Casimir bounds for a Heisenberg magnet on the infinite square bilayer with crossed bonds

Site i has spin sᵢ and spin vector Sᵢ (ħ = 1), for which its name also stands. Letters name the sites of a cell, subscripts give the cell's coordinates, and H is the sum of h over all translations. Enclose the ground-state energy per cell, e₀, for
  h = 4a₀₀·a₁₀ + 4a₀₀·a₀₁ + 4b₀₀·b₁₀ + 4b₀₀·b₀₁ + 4a₀₀·b₁₀ + 4a₁₀·b₀₀ + 4a₀₀·b₀₁ + 4a₀₁·b₀₀ + 3a₀₀·b₀₀, with all spins 1

Giving each term its own lowest eigenvalue, e₀ ≥ −70. Larger blocks can do better, and the addition of angular momenta solves some of them. Translates of a term count as the same term.

If the spins of two groups of sites add up to p ≥ q, the scalar product of their spin vectors is at least −q(p + 1). Allowing stars (a site with some of its neighbours), write h as the sum of the left sides in
  2a₁₁·(a₁₀ + b₁₀ + a₀₁ + b₀₁ + b₁₁ + a₂₁ + b₂₁ + a₁₂ + b₁₂) ≥ −2·1·10 = −20
  b₁₁·(a₁₀ + b₁₀ + a₀₁ + b₀₁ + a₂₁ + b₂₁ + a₁₂ + b₁₂) ≥ −1·9 = −9
  b₁₁·(a₁₀ + b₁₀ + a₀₁ + b₀₁ + a₁₁ + a₂₁ + b₂₁ + a₁₂ + b₁₂) ≥ −1·10 = −10
The shared terms add up: 2·2 = 4 for a₀₀·a₀₁, a₀₀·a₁₀; 2 + 1 + 1 = 4 for a₀₁·b₀₀, a₁₀·b₀₀, a₀₀·b₁₀, a₀₀·b₀₁; 2 + 1 = 3 for a₀₀·b₀₀; 1·2 + 1·2 = 4 for b₀₀·b₀₁, b₀₀·b₁₀. So e₀ ≥ −39.

Over all pairs of a group with total spin S, Σ Sᵢ·Sⱼ = [S(S+1) − Σ sᵢ(sᵢ+1)]/2. Allowing fully connected groups, write h as the sum of the left sides in
  (13/8)a₁₁·(a₁₀ + b₁₀ + a₀₁ + b₀₁ + a₂₁ + b₂₁ + a₁₂ + b₁₂) ≥ −(13/8)·1·9 = −117/8
  (13/8)b₁₁·(a₁₀ + b₁₀ + a₀₁ + b₀₁ + a₂₁ + b₂₁ + a₁₂ + b₁₂) ≥ −117/8
  (3/4)[a₀₀·b₀₀ + a₀₀·a₁₀ + a₀₀·b₁₀ + b₀₀·a₁₀ + b₀₀·b₁₀ + a₁₀·b₁₀] ≥ (3/4)(0 − 4·2)/2 = −3
  (3/4)[a₀₀·b₀₀ + a₀₀·a₀₁ + a₀₀·b₀₁ + b₀₀·a₀₁ + b₀₀·b₀₁ + a₀₁·b₀₁] ≥ −3
Here (13/8)·2 + 3/4 = 4 for a₀₀·a₀₁, a₀₀·a₁₀, b₀₀·b₀₁, b₀₀·b₁₀; 13/8 + 13/8 + 3/4 = 4 for a₀₁·b₀₀, a₁₀·b₀₀, a₀₀·b₁₀, a₀₀·b₀₁; (3/4)·2 + (3/4)·2 = 3 for a₀₀·b₀₀. So e₀ ≥ −141/4 = −35.25. Allowing bipartite blocks (two groups with every bond between them) gains nothing.

For an upper bound, take the state, repeated under the translations (x, y) with x + y even, with
  a₀₀ᶻ = b₀₀ᶻ = 1, a₀₁ᶻ = b₁₀ᶻ = −1
A bond between separate factors of the state gives ⟨Sᵢᶻ⟩⟨Sⱼᶻ⟩. Two cells give e₀ ≤ [4·(−1) + 4·(−1) + 4·(−1) + 4·(−1) + 4·(−1) + 4·(−1) + 4·(−1) + 4·(−1) + 3 + 4·(−1) + 4·(−1) + 4·(−1) + 4·(−1) + 4·(−1) + 4·(−1) + 4·(−1) + 4·(−1) + 3·(−1)·(−1)]/2 = −29.

Hence −35.25 ≤ e₀ ≤ −29, a gap of 22% of the trial energy's depth below the spectrum's mean (at 0).